Lehmann's bounds on four ¹Σ⁺ levels of FHe⁹⁺ at R = 1.25 bohr

Two electrons move in the continuum around fixed nuclei: F and He are a distance R apart, where R = 1.25. In atomic units Ĥ = h₁ + h₂ + 1/r₁₂, with h = −∇²/2 − 9/r_F − 2/r_He. Energies omit the nuclear repulsion, 18/1.25 = 14.4. The point group is C∞v, of whose rotations about the z axis only multiples of 45° are used to sort the states. In the sector ¹Σ⁺ (totally symmetric), the levels are E₀ ≤ E₁ ≤ …, with each multiplet counted once. Enclose the lowest few together.

Energy bounds are rounded outwards (lower ones and ρ down, upper ones up), and certified gaps are rounded up. Heights above E₀ and their percentages come from the printed bounds.

The states of h below −5 are counted by the eigenvalues above 1 of its Birman–Schwinger kernel. Expanding that in 1300 Sturmians, with a bound on the rest, shows that eigenvalue number 15 is at most 0.942, so there are only 14: 6×σ + 3×π + δ. Gaussian orbitals |i⟩ approximate those, and 6×σ + 3×π + δ more, marked °, allow for correlation. Bounds on their residuals prove h ≥ Σ eᵢ|i⟩⟨i| − 5(1 − P), where P projects on all 28. These are the main ones used below, with their radius about the centre of charge, their mean inverse distance from each kind of centre (which shows where they sit) and their e:

orbital | √⟨r²⟩ | ⟨1/r_F⟩ | ⟨1/r_He⟩ | e
1σ | 0.297 | 9.00 | 0.80 | −42.108
2σ | 0.598 | 2.13 | 1.20 | −12.341
3σ | 0.798 | 2.28 | 0.63 | −11.375
4σ | 1.1 | 1.13 | 2.33 | −8.128
5σ | 1.3 | 1.02 | 0.73 | −5.872
6σ | 1.6 | 1.04 | 0.45 | −5.387
7σ° | 0.95 | 1.98 | 1.04 | −3.306

Without repulsion a configuration has its bare energy, the sum of its e. A state with an electron outside P is only known to lie above −42.108 − 5 = −47.108, a ceiling on every bound from these orbitals. Bazley's projection restores part of the repulsion: by Cauchy–Schwarz, 1/r₁₂ is at least the operator that is (Q r₁₂ Q)⁻¹ on a set Q of configurations and 0 elsewhere, so that replacement lowers every level.

Alone in Q, a configuration is lifted by 1/⟨r₁₂⟩, which is less than its true ⟨1/r₁₂⟩, while the others stay at their bare energies. The lowest few are:

sector | configuration | bare | ⟨r₁₂⟩ | bare + 1/⟨r₁₂⟩ | ⟨1/r₁₂⟩
¹Σ⁺ | (1σ)² | −42.108 − 42.108 = −84.216 | 0.2430 | −80.10 | 5.63
¹Σ⁺ | 1σ 2σ | −42.108 − 12.341 = −54.449 | 0.6556 | −52.92 | 2.11
¹Σ⁺ | 1σ 3σ | −42.108 − 11.375 = −53.483 | 0.6283 | −51.89 | 2.22
¹Σ⁺ | 1σ 4σ | −42.108 − 8.128 = −50.236 | 1.198 | −49.40 | 1.13
¹Σ⁺ | 1σ 5σ | −42.108 − 5.872 = −47.980 | 1.281 | −47.20 | 1.01
¹Σ⁺ | 1σ 6σ | −42.108 − 5.387 = −47.495 | 1.382 | −46.77 | 1.02
¹Σ⁺ | 1σ 7σ° | −42.108 − 3.306 = −45.414 | 0.8656 | −44.26 | 1.96

That projection supplies a ρ ≤ Eₙ. Take the lowest n Ritz functions ψ of K correlated Gaussians, with upper bounds λ and residuals r = (Ĥ − λ)ψ. If their matrix of (Ĥ − x)(Ĥ − ρ) has k negative eigenvalues, then at least k levels lie between x and ρ, so Eₙ₋ₖ > x. That is Lehmann's bound. Even with half its kinetic energy, h is certified to stay above −87. So with T the electrons' kinetic energy and any s > 0, Ĥ + c ≥ (T + s)/2 for c = 174 + s/2. Dividing the product by Ĥ + c gives a weighted bound, in which (ρ + c)μ takes the place of ‖r‖² when x is near λ, for a certified μ ≥ 2⟨r|(T + s)⁻¹|r⟩. For comparison, "one by one" estimates the gap from applying that to single functions from the top down, each taking as its ρ the better of the result for the level above and Bazley's bound on it.

¹Σ⁺ has 12·13/2 (σ⊗σ) + 6·7/2 (π⊗π) + 2·3/2 (δ⊗δ) = 102 configurations. With Q made from the lowest orbitals:

orbitals | size of Q | E₀ ≥ | E₁ ≥ | E₂ ≥ | E₃ ≥ | E₄ ≥
1 | 1 | −80.102 | −54.449 | −53.483 | −50.236 | −47.980
2 | 3 | −80.052 | −53.483 | −52.901 | −50.236 | −47.980
4 | 4 | −80.043 | −53.483 | −52.895 | −50.236 | −47.980
5 | 7 | −79.974 | −52.895 | −51.827 | −50.236 | −47.980
8 | 13 | −79.960 | −52.825 | −51.819 | −49.318 | −47.980
14 | 28 | −79.930 | −52.795 | −51.748 | −49.317 | −47.173
21 | 61 | −79.763 | −52.684 | −51.592 | −49.202 | −47.125
28 | 102 | −79.127 | −52.556 | −51.449 | −49.142 | ceiling

Take n = 4, ρ = −47.11, s = 50 and c = 199. In brackets is each Ritz value's gap to its weighted lower bound, with both rounded outwards:

K | λ₀ | λ₁ | λ₂ | λ₃ | seconds
8 | −77.210 (111.369) | −50.824 (82.185) | −49.497 (66.110) | −47.315 (43.317) | 0.2
16 | −78.566 (25.662) | −52.098 (28.516) | −50.977 (24.537) | −48.485 (22.855) | 0.4
32 | −78.707 (0.320) | −52.441 (13.776) | −51.322 (4.168) | −48.943 (5.939) | 0.8
64 | −78.730 (0.037) | −52.489 (0.409) | −51.370 (0.528) | −49.077 (1.747) | 2.1
128 | −78.7327 (0.0044) | −52.495 (0.049) | −51.376 (0.059) | −49.087 (0.275) | 6.1
256 | −78.73305 (0.00051) | −52.4956 (0.0059) | −51.3774 (0.0072) | −49.089 (0.031) | 22

At K = 256, the certified gaps compare with the estimates from the matrix's diagonal alone:

level | ‖r‖²/(ρ − λ) | unweighted gap | μ(ρ + c)/(ρ − λ) | weighted gap | one by one
E₀ | 52.3/31.62305 ≈ 1.7 | 1.8 | 0.000104·151.89/31.62305 ≈ 0.00050 | 0.00051 | 0.00058
E₁ | 56.4/5.3856 ≈ 10 | 27 | 0.000204·151.89/5.3856 ≈ 0.0058 | 0.0059 | 0.027
E₂ | 57.7/4.2674 ≈ 14 | 14 | 0.000202·151.89/4.2674 ≈ 0.0072 | 0.0072 | 0.013
E₃ | 59.3/1.979 ≈ 30 | 14 | 0.000392·151.89/1.979 ≈ 0.030 | 0.031 | 0.030

level | leading configurations (uncertified) | best enclosure | height above E₀
E₀ | (1σ)² over 99% | [−78.73356, −78.73305] | —
E₁ | 1σ 2σ 96% | [−52.5015, −52.4956] | [26.23155, 26.23796] (±0.012%)
E₂ | 1σ 3σ 97% | [−51.3846, −51.3774] | [27.34845, 27.35616] (±0.014%)
E₃ | 1σ 4σ 97% | [−49.120, −49.089] | [29.61305, 29.64456] (±0.053%)